Order of two Bloch levels at K in a hexagonal lattice with space group P6₃/mmc

A particle in the infinite continuum has H = −∇² + V, with

V = −0.3 C₁
C₁ = [sin x − sin y − sin(x − y)] sin z

The coordinates are the phases bᵢ·r of the cell's reciprocal basis, so ∇² = ∂x² + ∂x∂y + ∂y² + 1.5∂z², with energies in units of ħ²b₁²/2m. Reciprocal vectors G = (h, j, l) have integer entries, and |G|² = h² + hj + j² + 1.5l².

At Bloch vectors ±k, with k = (1/3, 1/3, 0), sector A is even under (x, y, z) → (−x, −x + y, z + π), and odd under (−x + y, y, z) and (−x, −y, −z). Sector B is even under (x, y, −z + π), and odd under (−x, −x + y, z + π) and (x, x − y, z). Bound their lowest levels, E_A and E_B, and Δ = E_B − E_A.

Bounds are rounded outwards (lower ones down, upper ones up). Percentages and bounds on Δ come from the printed numbers.

Term by term V ≥ −(0.3×3) = −0.9, and subdividing the cell proves V ≥ v = −0.78.

Sector A has symmetrized waves of kinetic energy 1/3, 4/3, 7/3, …, of which 13 are needed.

function | kinetic energy t | mean square
f₁ = sin(2x/3 − y/3) − sin(x/3 − 2y/3) − sin(x/3 + y/3) | 1/3 | 3/2
f₂ = sin(4x/3 − 2y/3) − sin(2x/3 − 4y/3) − sin(2x/3 + 2y/3) | 4/3 | 3/2
f₃ = sin(5x/3 − 4y/3) + sin(5x/3 − y/3) − sin(4x/3 − 5y/3) − sin(4x/3 + y/3) − sin(x/3 − 5y/3) − sin(x/3 + 4y/3) | 7/3 | 3
f₄ = [cos(5x/3 − 4y/3) − cos(5x/3 − y/3) − cos(4x/3 − 5y/3) + cos(4x/3 + y/3) + cos(x/3 − 5y/3) − cos(x/3 + 4y/3)] sin z | 23/6 | 3/2
f₅ = sin(7x/3 − 5y/3) + sin(7x/3 − 2y/3) − sin(5x/3 − 7y/3) − sin(5x/3 + 2y/3) − sin(2x/3 − 7y/3) − sin(2x/3 + 5y/3) | 13/3 | 3
f₆ = sin(8x/3 − 4y/3) − sin(4x/3 − 8y/3) − sin(4x/3 + 4y/3) | 16/3 | 3/2
f₇ = sin(8x/3 − 7y/3) + sin(8x/3 − y/3) − sin(7x/3 − 8y/3) − sin(7x/3 + y/3) − sin(x/3 − 8y/3) − sin(x/3 + 7y/3) | 19/3 | 3
f₈ = [sin(2x/3 − y/3) − sin(x/3 − 2y/3) − sin(x/3 + y/3)] cos 2z | 19/3 | 3/4
f₉ = [sin(4x/3 − 2y/3) − sin(2x/3 − 4y/3) − sin(2x/3 + 2y/3)] cos 2z | 22/3 | 3/4
f₁₀ = [sin(5x/3 − 4y/3) + sin(5x/3 − y/3) − sin(4x/3 − 5y/3) − sin(4x/3 + y/3) − sin(x/3 − 5y/3) − sin(x/3 + 4y/3)] cos 2z | 25/3 | 3/2
f₁₁ = [sin(7x/3 − 5y/3) + sin(7x/3 − 2y/3) − sin(5x/3 − 7y/3) − sin(5x/3 + 2y/3) − sin(2x/3 − 7y/3) − sin(2x/3 + 5y/3)] cos 2z | 31/3 | 3/2
f₁₂ = [sin(8x/3 − 4y/3) − sin(4x/3 − 8y/3) − sin(4x/3 + 4y/3)] cos 2z | 34/3 | 3/4
f₁₃ = [sin(8x/3 − 7y/3) + sin(8x/3 − y/3) − sin(7x/3 − 8y/3) − sin(7x/3 + y/3) − sin(x/3 − 8y/3) − sin(x/3 + 7y/3)] cos 2z | 37/3 | 3/2

C₁f₁ = (1/2) f₄
Vf₁ = −0.15 f₄
C₁f₄ = (1/2) f₁ + (1/2) f₂ − (1/4) f₃ − (1/4) f₅ + (1/2) f₆ − (1/4) f₇ − (1/2) f₈ − (1/2) f₉ + (1/4) f₁₀ + (1/4) f₁₁ − (1/2) f₁₂ + (1/4) f₁₃
Vf₄ = −0.15 f₁ − 0.15 f₂ + 0.075 f₃ + 0.075 f₅ − 0.15 f₆ + 0.075 f₇ + 0.15 f₈ + 0.15 f₉ − 0.075 f₁₀ − 0.075 f₁₁ + 0.15 f₁₂ − 0.075 f₁₃

So f₁ has energy θ = 1/3, and squared couplings (after normalization) w₄ = 0.15² = 0.0225. Orthogonal to f₁ and f₄, H ≥ t + v ≥ 4/3 − 0.78 = 83/150. So E = 0.3266 is a lower bound if the Schur complement of H − E on f₁ and f₄ is nonnegative. Each other function lowers that by at most the product of its couplings over t + v − E, which leaves 3/2 × [[a, b], [b, c]], with
a = 101/15000
c = 52601/15000 − 0.0225/(3401/15000) − 0.01125/(18401/15000) − 0.01125/(48401/15000) − 0.0225/(63401/15000) − 0.0225/(78401/15000) − 0.01125/(93401/15000) − 0.005625/(108401/15000) − 0.005625/(138401/15000) − 0.01125/(153401/15000) − 0.005625/(168401/15000) ≥ 3.38041
b = −0.15
As a > 0 and ac ≥ b², E_A ≥ 0.3266. From above, f₁ + u f₄ has energy (1/3 − 0.3 u + (23/6) u²)/(1 + u²), and u = 0.043 gives E_A ≤ 0.3270.

Sector B starts at t = 1/3, 4/3, 11/6, …, of which twelve are needed.

function | t | mean square
g₁ = cos(2x/3 − y/3) − cos(x/3 + y/3) | 1/3 | 1
g₂ = cos(4x/3 − 2y/3) − cos(2x/3 + 2y/3) | 4/3 | 1
g₃ = sin(2x/3 − y/3) sin z − sin(x/3 + y/3) sin z | 11/6 | 1/2
g₄ = sin(x/3 − 2y/3) sin z | 11/6 | 1/4
g₅ = cos(4x/3 − 5y/3) − cos(x/3 − 5y/3) | 7/3 | 1
g₆ = sin(4x/3 − 2y/3) sin z − sin(2x/3 + 2y/3) sin z | 17/6 | 1/2
g₇ = sin(2x/3 − 4y/3) sin z | 17/6 | 1/4
g₈ = sin(5x/3 − y/3) sin z − sin(4x/3 + y/3) sin z | 23/6 | 1/2
g₉ = sin(5x/3 − 4y/3) sin z − sin(x/3 + 4y/3) sin z | 23/6 | 1/2
g₁₀ = cos(2x/3 − y/3) cos 2z − cos(x/3 + y/3) cos 2z | 19/3 | 1/2
g₁₁ = cos(4x/3 − 2y/3) cos 2z − cos(2x/3 + 2y/3) cos 2z | 22/3 | 1/2
g₁₂ = cos(4x/3 − 5y/3) cos 2z − cos(x/3 − 5y/3) cos 2z | 25/3 | 1/2

C₁g₁ = −(1/2) g₃ − g₄ + (1/2) g₆ + g₇ + (1/2) g₈ − (1/2) g₉
Vg₁ = 0.15 g₃ + 0.3 g₄ − 0.15 g₆ − 0.3 g₇ − 0.15 g₈ + 0.15 g₉
C₁g₄ = −(1/4) g₁ − (1/4) g₂ + (1/4) g₅ + (1/4) g₁₀ + (1/4) g₁₁ − (1/4) g₁₂
Vg₄ = 0.075 g₁ + 0.075 g₂ − 0.075 g₅ − 0.075 g₁₀ − 0.075 g₁₁ + 0.075 g₁₂

Here θ = 1/3, and w₃ = 0.15²/2 = 0.01125, w₄ = 0.3²/4 = 0.0225, w₆ = 0.15²/2 = 0.01125, w₇ = 0.3²/4 = 0.0225, w₈ = 0.15²/2 = 0.01125 and w₉ = 0.15²/2 = 0.01125. Keeping g₁ and g₄, with E = 0.2762 below 4/3 − 0.78:
a = 857/15000 − 0.01125/(11657/15000) − 0.03375/(26657/15000) − 0.0225/(41657/15000) ≥ 0.01556
c = 23357/60000 − 0.005625/(4157/15000) − 0.005625/(19157/15000) − 0.0028125/(79157/15000) − 0.0028125/(94157/15000) − 0.0028125/(109157/15000) ≥ 0.36321
b = 0.075
As a > 0 and ac ≥ b², E_B ≥ 0.2762. From above, g₁ + u g₄ has energy (1/3 + 0.15 u + (11/24) u²)/(1 + 0.25 u²), and u = −0.2 gives E_B ≤ 0.3185.

So far −0.0508 ≤ Δ ≤ −0.0081, which already puts B lower. Now let P project on a sector's n functions of least kinetic energy, listed above or not. Ritz's upper bound ignores the rest. Schur's lower bound keeps the couplings to them, but lowers V to −0.78 among them. Aronszajn's lowers W = V + 0.78 ≥ 0 to WP(PWP)⁻¹PW, and also bounds the second level, which Temple's inequality needs.

sector | n | Ritz (upper) | Schur | Aronszajn | Temple | (upper − best lower)/splitting | time
A | 1 | 0.3334 | 0.3250 | 0.3251 | 0.2310 | 23% | 4 ms
A | 3 | 0.3334 | 0.3250 | 0.3252 | 0.3104 | 23% | 4 ms
A | 7 | 0.326852 | 0.326834 | 0.326834 | 0.326734 | 0.050% | 4 ms
A | 16 | 0.3268389 | 0.3268358 | 0.3268358 | 0.3268067 | 0.0085% | 5 ms
A | 36 | 0.32683605 | 0.32683604 | 0.32683604 | 0.32683604 | 2.8×10⁻⁵% | 6 ms
B | 1 | 0.334 | 0.263 | 0.269 | −0.076 | 179% | 4 ms
B | 4 | 0.311 | 0.283 | 0.284 | 0.250 | 74% | 4 ms
B | 9 | 0.2973 | 0.2887 | 0.2889 | 0.2721 | 23% | 5 ms
B | 23 | 0.29062 | 0.29049 | 0.29049 | 0.28971 | 0.36% | 6 ms
B | 51 | 0.2905038 | 0.2905025 | 0.2905025 | 0.2904890 | 0.0036% | 10 ms
B | 113 | 0.29050264 | 0.29050263 | 0.29050263 | 0.29050260 | 2.8×10⁻⁵% | 24 ms

Hence −0.03633342 ≤ Δ ≤ −0.03633340, and B is lower. Among all the levels at this k (uncertified), E_A is band 3 and E_B is shared by bands 1 and 2.

First-order perturbation theory gives Δ = 0, missing the splitting. Second order gives 1/3 − 0.0225/3.5 ≈ 0.326905 for A, which is provably too high, by about 0.19% of |Δ|. For B it gives 1/3 − 0.03375/1.5 − 0.03375/2.5 − 0.0225/3.5 ≈ 0.290905, which is provably too high, by about 1.1% of |Δ|.

Against E_B ≈ 0.29050, at n = 9 the Ritz value, 0.29726, is 0.00676 too high and the Schur bound, 0.28876, is 0.00174 too low. The omitted part of the state has mean kinetic energy 3.9 and mean potential −0.07 (uncertified), where the bound assumes −0.78. Giving every omitted function the least of their kinetic energies, 23/6, makes the Schur bound 0.28849, which multiplies its error by 1.2. Using the floor −0.9 instead makes the Schur bound 0.28838, which multiplies its error by 1.2.